The spectral gap from a supersymmetric partner

(a) On the line let W = −e^(−2x) − 2e^(−x) + 3 and H₋ = −d²/dx² + W² − W′. Bound the gap Δ above its ground state.
(b) As in (a), with W = −e^(−2x) − 2e^(−x) + 4.
(c) As in (a), with W = −e^(−2x) − 2e^(−x) + 6.

Bounds are rounded outwards (lower ones down, upper ones up). Percentages come from the rounded numbers as printed.

(a) With Q = d/dx + W, H₋ = Q†Q annihilates the normalizable exp(−∫W). QQ† has the same spectrum without that zero, so Δ is the lowest level of H = QQ† = −d²/dx² + V, with V = W² + W′. Put y = e^(−x) > 0, so that y′ = −y and V = y⁴ + 4y³ − 10y + 9.

The Bakry–Émery bound Δ ≥ inf 2W′ says nothing, as 2W′ = 4y² + 4y gets down to 0.

For real w(x), integrating ‖ψ′ + wψ‖² by parts gives H = A†A + U, with A = d/dx + w and U = V + w′ − w². As A†A ≥ 0, Δ ≥ inf U, and a number lies under U if the difference can be written with no negative term.

With w = ay², U = (1 − a²)y⁴ + 4y³ − 2ay² − 10y + 9, and inf U is largest near a = −1.00. For w = −y²,
  w′ = 2y² and w² = y⁴
  U = 4y³ + 2y² − 10y + 9
  U − 17/4 = 4y³ + 2y² − 10y + 19/4 = 4y(y − 3/4)² + 8(y − 49/64)² + 31/512 ≥ 0
so Δ ≥ 17/4 = 4.25.

With w = by + a, U = y⁴ + 4y³ − b²y² − (2ab + b + 10)y + 9 − a², and inf U is largest near a = 1.85 and b = −2.91. For w = 9/5 − 14y/5,
  w′ = 14y/5 and w² = 196y²/25 − 252y/25 + 81/25
  U = y⁴ + 4y³ − 196y²/25 + 72y/25 + 144/25
  U − 11/2 = y⁴ + 4y³ − 196y²/25 + 72y/25 + 13/50 = y(y − 4/5)²(y + 28/5) + (12/25)(y − 11/15)² + 7/3750 ≥ 0
so Δ ≥ 11/2 = 5.5.

No orthogonality is needed for an upper bound on the partner. Take ψ = φ = y² e^(−7y/2), so that ψ′/φ = 7y/2 − 2. Averaging over the normalized φ², ⟨yⁿ⁺¹⟩/⟨yⁿ⟩ = (n + 4)/7, so ⟨y⟩ = 4/7, ⟨y²⟩ = 20/49, ⟨y³⟩ = 120/343 and ⟨y⁴⟩ = 120/343. Then
  kinetic = ⟨49y²/4 − 14y + 4⟩ = 5 − 8 + 4 = 1
  potential = ⟨y⁴ + 4y³ − 10y + 9⟩ = 120/343 + 480/343 − 40/7 + 9 = 1727/343
and Δ ≤ 1 + 1727/343 = 2070/343 < 6.035.

So 5.500 ≤ Δ ≤ 6.035, a gap of 8.9% of Δ itself. Numerically (uncertified) Δ ≈ 6.0151. On the same scale the lower bounds 4.250 and 5.500 miss it by 29% and 8.6%, and the upper by 0.33%.

(b) Put y = e^(−x) > 0, so that y′ = −y and V = y⁴ + 4y³ − 2y² − 14y + 16.

The Bakry–Émery bound Δ ≥ inf 2W′ says nothing, as 2W′ = 4y² + 4y gets down to 0.

With w = ay², U = (1 − a²)y⁴ + 4y³ − (2a + 2)y² − 14y + 16, and inf U is largest near a = −0.891. For w = −y²,
  w′ = 2y² and w² = y⁴
  U = 4y³ − 14y + 16
  U − 47/8 = 4y³ − 14y + 81/8 = 4y(y − 1)² + 8(y − 9/8)² ≥ 0
so Δ ≥ 47/8 > 5.87.

With w = by + a, U = y⁴ + 4y³ − (b² + 2)y² − (2ab + b + 14)y + 16 − a², and inf U is largest near a = 2.83 and b = −3.14. For w = 14/5 − 16y/5,
  w′ = 16y/5 and w² = 256y²/25 − 448y/25 + 196/25
  U = y⁴ + 4y³ − 306y²/25 + 178y/25 + 204/25
  U − 127/16 = y⁴ + 4y³ − 306y²/25 + 178y/25 + 89/400 = (y − 11/10)²(y² + 31y/5 + 89/484) + 37y²/6050 + 31y/1375 ≥ 0
so Δ ≥ 127/16 > 7.93.

Take ψ = φ = y^(7/2) e^(−4y), so that ψ′/φ = 4y − 7/2. Averaging over the normalized φ², ⟨yⁿ⁺¹⟩/⟨yⁿ⟩ = (n + 7)/8, so ⟨y⟩ = 7/8, ⟨y²⟩ = 7/8, ⟨y³⟩ = 63/64 and ⟨y⁴⟩ = 315/256. Then
  kinetic = ⟨16y² − 28y + 49/4⟩ = 14 − 49/2 + 49/4 = 7/4
  potential = ⟨y⁴ + 4y³ − 2y² − 14y + 16⟩ = 315/256 + 63/16 − 7/4 − 49/4 + 16 = 1835/256
and Δ ≤ 7/4 + 1835/256 = 2283/256 < 8.92.

So 7.93 ≤ Δ ≤ 8.92, a gap of 11% of Δ itself. Numerically (uncertified) Δ ≈ 8.881. On the same scale the lower bounds 5.87 and 7.93 miss it by 34% and 11%, and the upper by 0.44%.

(c) Put y = e^(−x) > 0, so that y′ = −y and V = y⁴ + 4y³ − 6y² − 22y + 36.

The Bakry–Émery bound Δ ≥ inf 2W′ says nothing, as 2W′ = 4y² + 4y gets down to 0.

With w = ay², U = (1 − a²)y⁴ + 4y³ − (2a + 6)y² − 22y + 36, and inf U is largest near a = −0.450. For w = −y²/2,
  w′ = y² and w² = y⁴/4
  U = 3y⁴/4 + 4y³ − 5y² − 22y + 36
  U − 9 = 3y⁴/4 + 4y³ − 5y² − 22y + 27 = (y − 3/2)²(3y²/4 + 25y/4 + 575/48) + (1/12)(y − 3/4)² ≥ 0
so Δ ≥ 9.

With w = by + a, U = y⁴ + 4y³ − (b² + 6)y² − (2ab + b + 22)y + 36 − a², and inf U is largest near a = 4.79 and b = −3.55. For w = 19/4 − 7y/2,
  w′ = 7y/2 and w² = 49y²/4 − 133y/4 + 361/16
  U = y⁴ + 4y³ − 73y²/4 + 59y/4 + 215/16
  U − 103/8 = y⁴ + 4y³ − 73y²/4 + 59y/4 + 9/16 = y(y − 3/2)²(y + 7) + (1/2)(y − 1)² + 1/16 ≥ 0
so Δ ≥ 103/8 > 12.87.

Take ψ = φ = y^(13/2) e^(−5y), so that ψ′/φ = 5y − 13/2. Averaging over the normalized φ², ⟨yⁿ⁺¹⟩/⟨yⁿ⟩ = (n + 13)/10, so ⟨y⟩ = 13/10, ⟨y²⟩ = 91/50, ⟨y³⟩ = 273/100 and ⟨y⁴⟩ = 546/125. Then
  kinetic = ⟨25y² − 65y + 169/4⟩ = 91/2 − 169/2 + 169/4 = 13/4
  potential = ⟨y⁴ + 4y³ − 6y² − 22y + 36⟩ = 546/125 + 273/25 − 273/25 − 143/5 + 36 = 1471/125
and Δ ≤ 13/4 + 1471/125 = 7509/500 < 15.02.

So 12.87 ≤ Δ ≤ 15.02, a gap of 14% of Δ itself. Numerically (uncertified) Δ ≈ 14.981. On the same scale the lower bounds 9.00 and 12.87 miss it by 40% and 14%, and the upper by 0.26%.